Temple and Schur bounds for Cr₆ as a ring of 6

All 6 sites are Cr³⁺ (s = 3/2). H = Σ J Sᵢ·Sⱼ over 6 bonds (model values, cm⁻¹):
J = 5 on 4–5
J = 4 on 1–2, 1–6, 2–3, 3–4
J = 3 on 5–6
Bound E(S), the lowest energy of total spin S, and find the ground state's spin.

Bounds are rounded outwards (lower ones down, upper ones up), and the squared elements w and the terms of Schur's sum are rounded up. Errors and differences come from the printed numbers.

With S(…) summing spins, H is H₀ = 4 S₁·S(2,6) + 4 S(3,5)·S₄ plus V = 4 S₂·S₃ + S₄·S₅ + 3 S₅·S₆. If S(2,6), S(1,2,6), S(3,5) and S(3,4,5) have spins a, b, c and d, H₀ has Kambe's levels ε = −2 a(a+1) + 2 b(b+1) − 2 c(c+1) + 2 d(d+1) − 15. Piece by piece,
  S₅·S(4,6) ≥ −(3/2)×(3 + 1) = −6
  4 S₂·S₃ ≥ −4×(3/2)×(3/2 + 1) = −15
  2 S₅·S₆ ≥ −2×(3/2)×(3/2 + 1) = −7.5
Pairs in several pieces get their full J: 2 + 1 = 3 on 5–6. So V ≥ −6 − 15 − 7.5 = −28.5.

By Weyl, a sector's nth level is at least its nth ε − 28.5; ρ is this bound for n = 2. Its first Kambe state has ⟨H⟩ = η ≥ E, where each bond of V adds J × projection factors × the dot product of the groups it joins. V's squared elements w to other states follow from 6j symbols, and only nonzero ones are listed. Temple gives E ≥ η − Σw/(ρ − η) if η < ρ. The Schur complement gives E ≥ L if L < ρ and Σ w/(ε − 28.5 − L) ≤ η − L.

S = 0, 34 multiplets: (a, b, c, d) = (3, 3/2, 3, 3/2) at ε = −48, (2, 1/2, 2, 1/2) at −36, (2, 3/2, 3, 3/2) at −36, (3, 3/2, 2, 3/2) at −36, …
  η = −48 + 4×(4/5)×(4/5)×(−15/4) + 1×(1/2)×(−6) + 3×(4/5)×(4/5)×(−15/4) = −67.8, and ρ = −64.5.
  To (2, 1/2, 2, 1/2) at −36: w = (4 + 3)²×441/800 < 27.02
  To (2, 3/2, 3, 3/2) at −36: w = (4 − 3)²×63/125 = 0.504
  To (3, 3/2, 2, 3/2) at −36: w = (4×4 + 5×1 − 4×3)²×63/2000 = 2.5515
  To (3, 5/2, 3, 5/2) at −28: w = (4 + 3)²×6/25 = 11.76
  To (2, 3/2, 2, 3/2) at −24: w = (4 + 3)²×441/10000 = 2.1609
  To (2, 5/2, 3, 5/2) at −16: w = (4 − 3)²×3/500 = 0.006
  To (3, 5/2, 2, 5/2) at −16: w = (4 − 3)²×3/500 = 0.006
  To (2, 5/2, 2, 5/2) at −4: w = (4 + 3)²×3/20000 = 0.00735
  Temple: E ≥ −67.8 − 44.01575/3.3 ≥ −81.14, worse than Weyl's −76.5.
  Schur: L = −72.44 works, as 27.02/7.94 + 0.504/7.94 + 2.5515/7.94 + 11.76/15.94 + 2.1609/19.94 + 0.006/27.94 + 0.006/27.94 + 0.00735/39.94 ≤ 3.404 + 0.064 + 0.322 + 0.738 + 0.109 + 0.001 + 0.001 + 0.001 = 4.64 ≤ 4.64.

S = 1, 90 multiplets: (a, b, c, d) = (3, 3/2, 3, 3/2) at ε = −48, (2, 1/2, 3, 3/2) at −42, (3, 3/2, 2, 1/2) at −42, (3, 3/2, 3, 5/2) at −38, …
  η = −48 + 4×(4/5)×(4/5)×(−11/4) + 1×(1/2)×(−6) + 3×(4/5)×(4/5)×(−11/4) = −63.32, and ρ = −70.5.
  To (2, 1/2, 3, 3/2) at −42: w = (4 − 3)²×14/25 = 0.56
  To (3, 3/2, 2, 1/2) at −42: w = (4 − 3)²×14/25 = 0.56
  To (3, 3/2, 3, 5/2) at −38: w = (4 + 3)²×144/625 < 11.29
  To (3, 5/2, 3, 3/2) at −38: w = (4 + 3)²×144/625 < 11.29
  To (2, 1/2, 2, 1/2) at −36: w = (4 + 3)²×49/160 < 15.007
  To (2, 3/2, 3, 3/2) at −36: w = (4 − 3)²×847/3125 = 0.27104
  To (3, 3/2, 2, 3/2) at −36: w = (44×4 + 75×1 − 44×3)²×7/50000 < 1.9826
  To (2, 1/2, 2, 3/2) at −30: w = (4 + 3)²×49/1000 = 2.401
  To (2, 3/2, 2, 1/2) at −30: w = (4 + 3)²×49/1000 = 2.401
  To (3, 5/2, 3, 5/2) at −28: w = (4 + 3)²×126/625 = 9.8784
  To (2, 3/2, 3, 5/2) at −26: w = (4 − 3)²×63/3125 = 0.02016
  To (3, 3/2, 2, 5/2) at −26: w = (4 − 3)²×18/3125 = 0.00576
  To (2, 5/2, 3, 3/2) at −26: w = (4 − 3)²×18/3125 = 0.00576
  To (3, 5/2, 2, 3/2) at −26: w = (4 − 3)²×63/3125 = 0.02016
  To (2, 3/2, 2, 3/2) at −24: w = (4 + 3)²×5929/250000 < 1.1621
  To (2, 5/2, 3, 5/2) at −16: w = (4 − 3)²×63/12500 = 0.00504
  To (3, 5/2, 2, 5/2) at −16: w = (4 − 3)²×63/12500 = 0.00504
  To (2, 3/2, 2, 5/2) at −14: w = (4 + 3)²×63/125000 = 0.024696
  To (2, 5/2, 2, 3/2) at −14: w = (4 + 3)²×63/125000 = 0.024696
  To (2, 5/2, 2, 5/2) at −4: w = (4 + 3)²×63/500000 = 0.006174
  Temple fails, as η ≥ ρ.
  Schur: L = −71.83 works, as 0.56/1.33 + 0.56/1.33 + 11.29/5.33 + 11.29/5.33 + 15.007/7.33 + 0.27104/7.33 + 1.9826/7.33 + 2.401/13.33 + 2.401/13.33 + 9.8784/15.33 + 0.02016/17.33 + 0.00576/17.33 + 0.00576/17.33 + 0.02016/17.33 + 1.1621/19.33 + 0.00504/27.33 + 0.00504/27.33 + 0.024696/29.33 + 0.024696/29.33 + 0.006174/39.33 ≤ 0.4211 + 0.4211 + 2.1182 + 2.1182 + 2.0474 + 0.037 + 0.2705 + 0.1802 + 0.1802 + 0.6444 + 0.0012 + 0.0004 + 0.0004 + 0.0012 + 0.0602 + 0.0002 + 0.0002 + 0.0009 + 0.0009 + 0.0002 = 8.5041 ≤ 8.51.

S = 2, 120 multiplets: (a, b, c, d) = (3, 3/2, 3, 3/2) at ε = −48, (2, 1/2, 3, 3/2) at −42, (3, 3/2, 2, 1/2) at −42, (3, 3/2, 3, 5/2) at −38, …
  η = −48 + 4×(4/5)×(4/5)×(−3/4) + 1×(1/2)×(−6) + 3×(4/5)×(4/5)×(−3/4) = −54.36, and ρ = −70.5.
  To (2, 1/2, 3, 3/2) at −42: w = (4 − 3)²×126/125 = 1.008
  To (3, 3/2, 2, 1/2) at −42: w = (4 − 3)²×126/125 = 1.008
  To (3, 3/2, 3, 5/2) at −38: w = (4 + 3)²×336/625 < 26.343
  To (3, 5/2, 3, 3/2) at −38: w = (4 + 3)²×336/625 < 26.343
  To (2, 3/2, 3, 3/2) at −36: w = (4 − 3)²×63/3125 = 0.02016
  To (3, 3/2, 2, 3/2) at −36: w = (4×4 + 25×1 − 4×3)²×63/50000 < 1.0597
  To (2, 1/2, 3, 5/2) at −32: w = (4 − 3)²×21/500 = 0.042
  To (3, 5/2, 2, 1/2) at −32: w = (4 − 3)²×21/500 = 0.042
  To (2, 1/2, 2, 3/2) at −30: w = (4 + 3)²×441/5000 = 4.3218
  To (2, 3/2, 2, 1/2) at −30: w = (4 + 3)²×441/5000 = 4.3218
  To (3, 5/2, 3, 5/2) at −28: w = (4 + 3)²×84/625 = 6.5856
  To (2, 3/2, 3, 5/2) at −26: w = (4 − 3)²×147/3125 = 0.04704
  To (3, 3/2, 2, 5/2) at −26: w = (4 − 3)²×42/3125 = 0.01344
  To (2, 5/2, 3, 3/2) at −26: w = (4 − 3)²×42/3125 = 0.01344
  To (3, 5/2, 2, 3/2) at −26: w = (4 − 3)²×147/3125 = 0.04704
  To (2, 3/2, 2, 3/2) at −24: w = (4 + 3)²×441/250000 = 0.086436
  To (2, 1/2, 2, 5/2) at −20: w = (4 + 3)²×21/20000 = 0.05145
  To (2, 5/2, 2, 1/2) at −20: w = (4 + 3)²×21/20000 = 0.05145
  To (2, 5/2, 3, 5/2) at −16: w = (4 − 3)²×21/6250 = 0.00336
  To (3, 5/2, 2, 5/2) at −16: w = (4 − 3)²×21/6250 = 0.00336
  To (2, 3/2, 2, 5/2) at −14: w = (4 + 3)²×147/125000 = 0.057624
  To (2, 5/2, 2, 3/2) at −14: w = (4 + 3)²×147/125000 = 0.057624
  To (2, 5/2, 2, 5/2) at −4: w = (4 + 3)²×21/250000 = 0.004116
  Temple fails, as η ≥ ρ.
  Schur: L = −71.04 works, as 1.008/0.54 + 1.008/0.54 + 26.343/4.54 + 26.343/4.54 + 0.02016/6.54 + 1.0597/6.54 + 0.042/10.54 + 0.042/10.54 + 4.3218/12.54 + 4.3218/12.54 + 6.5856/14.54 + 0.04704/16.54 + 0.01344/16.54 + 0.01344/16.54 + 0.04704/16.54 + 0.086436/18.54 + 0.05145/22.54 + 0.05145/22.54 + 0.00336/26.54 + 0.00336/26.54 + 0.057624/28.54 + 0.057624/28.54 + 0.004116/38.54 ≤ 1.8667 + 1.8667 + 5.8025 + 5.8025 + 0.0031 + 0.1621 + 0.004 + 0.004 + 0.3447 + 0.3447 + 0.453 + 0.0029 + 0.0009 + 0.0009 + 0.0029 + 0.0047 + 0.0023 + 0.0023 + 0.0002 + 0.0002 + 0.0021 + 0.0021 + 0.0002 = 16.6757 ≤ 16.68.

S = 3, 120 multiplets: (a, b, c, d) = (3, 3/2, 3, 3/2) at ε = −48, (3, 3/2, 3, 5/2) at −38, (3, 5/2, 3, 3/2) at −38, (2, 3/2, 3, 3/2) at −36, …
  η = −48 + 4×(4/5)×(4/5)×(9/4) + 1×(1/2)×(−6) + 3×(4/5)×(4/5)×(9/4) = −40.92, and ρ = −66.5.
  To (3, 3/2, 3, 5/2) at −38: w = (4 + 3)²×384/625 < 30.11
  To (3, 5/2, 3, 3/2) at −38: w = (4 + 3)²×384/625 < 30.11
  To (2, 3/2, 3, 3/2) at −36: w = (4 − 3)²×567/3125 < 0.1815
  To (3, 3/2, 2, 3/2) at −36: w = (12×4 − 25×1 − 12×3)²×63/50000 < 0.213
  To (2, 1/2, 3, 5/2) at −32: w = (4 − 3)²×21/100 = 0.21
  To (3, 5/2, 2, 1/2) at −32: w = (4 − 3)²×21/100 = 0.21
  To (3, 5/2, 3, 5/2) at −28: w = (4 + 3)²×36/625 = 2.8224
  To (2, 3/2, 3, 5/2) at −26: w = (4 − 3)²×168/3125 = 0.05376
  To (3, 3/2, 2, 5/2) at −26: w = (4 − 3)²×48/3125 = 0.01536
  To (2, 5/2, 3, 3/2) at −26: w = (4 − 3)²×48/3125 = 0.01536
  To (3, 5/2, 2, 3/2) at −26: w = (4 − 3)²×168/3125 = 0.05376
  To (2, 3/2, 2, 3/2) at −24: w = (4 + 3)²×3969/250000 < 0.778
  To (2, 1/2, 2, 5/2) at −20: w = (4 + 3)²×21/4000 < 0.2573
  To (2, 5/2, 2, 1/2) at −20: w = (4 + 3)²×21/4000 < 0.2573
  To (2, 5/2, 3, 5/2) at −16: w = (4 − 3)²×9/6250 = 0.00144
  To (3, 5/2, 2, 5/2) at −16: w = (4 − 3)²×9/6250 = 0.00144
  To (2, 3/2, 2, 5/2) at −14: w = (4 + 3)²×21/15625 < 0.06586
  To (2, 5/2, 2, 3/2) at −14: w = (4 + 3)²×21/15625 < 0.06586
  To (2, 5/2, 2, 5/2) at −4: w = (4 + 3)²×9/250000 = 0.001764
  Temple fails, as η ≥ ρ.
  Schur: L = −68.71 works, as 30.11/2.21 + 30.11/2.21 + 0.1815/4.21 + 0.213/4.21 + 0.21/8.21 + 0.21/8.21 + 2.8224/12.21 + 0.05376/14.21 + 0.01536/14.21 + 0.01536/14.21 + 0.05376/14.21 + 0.778/16.21 + 0.2573/20.21 + 0.2573/20.21 + 0.00144/24.21 + 0.00144/24.21 + 0.06586/26.21 + 0.06586/26.21 + 0.001764/36.21 ≤ 13.625 + 13.625 + 0.044 + 0.051 + 0.026 + 0.026 + 0.232 + 0.004 + 0.002 + 0.002 + 0.004 + 0.048 + 0.013 + 0.013 + 0.001 + 0.001 + 0.003 + 0.003 + 0.001 = 27.724 ≤ 27.79.

Diagonalization certifies −69.7306 ≤ E(0) ≤ −69.7305. Errors from that upper end, relative to η − E ≈ −67.8 + 69.7305 = 1.9305, with Schur and Ritz keeping the lowest Kambe states exactly:
  Weyl: ≥ −76.5 (351%)
  Temple: ≥ −81.14 (591%)
  1 state: ≥ −72.44 (140%), ≤ −67.8 (100%)
  4 states: ≥ −70.24 (26%), ≤ −68.97 (39%)
  9 states: ≥ −70.05 (17%), ≤ −69.42 (16%)
  17 states: ≥ −69.7406 (0.52%), ≤ −69.708 (1.2%)
Second-order perturbation theory, −67.8 − 27.02/12 − 0.504/12 − 2.5515/12 − 11.76/20 − 2.1609/24 − 0.006/32 − 0.006/32 − 0.00735/44 ≈ −70.98, is too low by 65% of η − E.

For other spins Weyl gives E(4) ≥ −66.5 from (3, 3/2, 3, 5/2), E(5) ≥ −56.5 from (3, 5/2, 3, 5/2), E(6) ≥ −42.5 from (3, 5/2, 3, 7/2), and no less for the rest. That leaves S = 0, 1 and 2 open. With every sector diagonalized, E(0) ≤ −69.7305 and any other spin has E ≥ −66.968, so 0 is lowest, by at least 2.7625 cm⁻¹.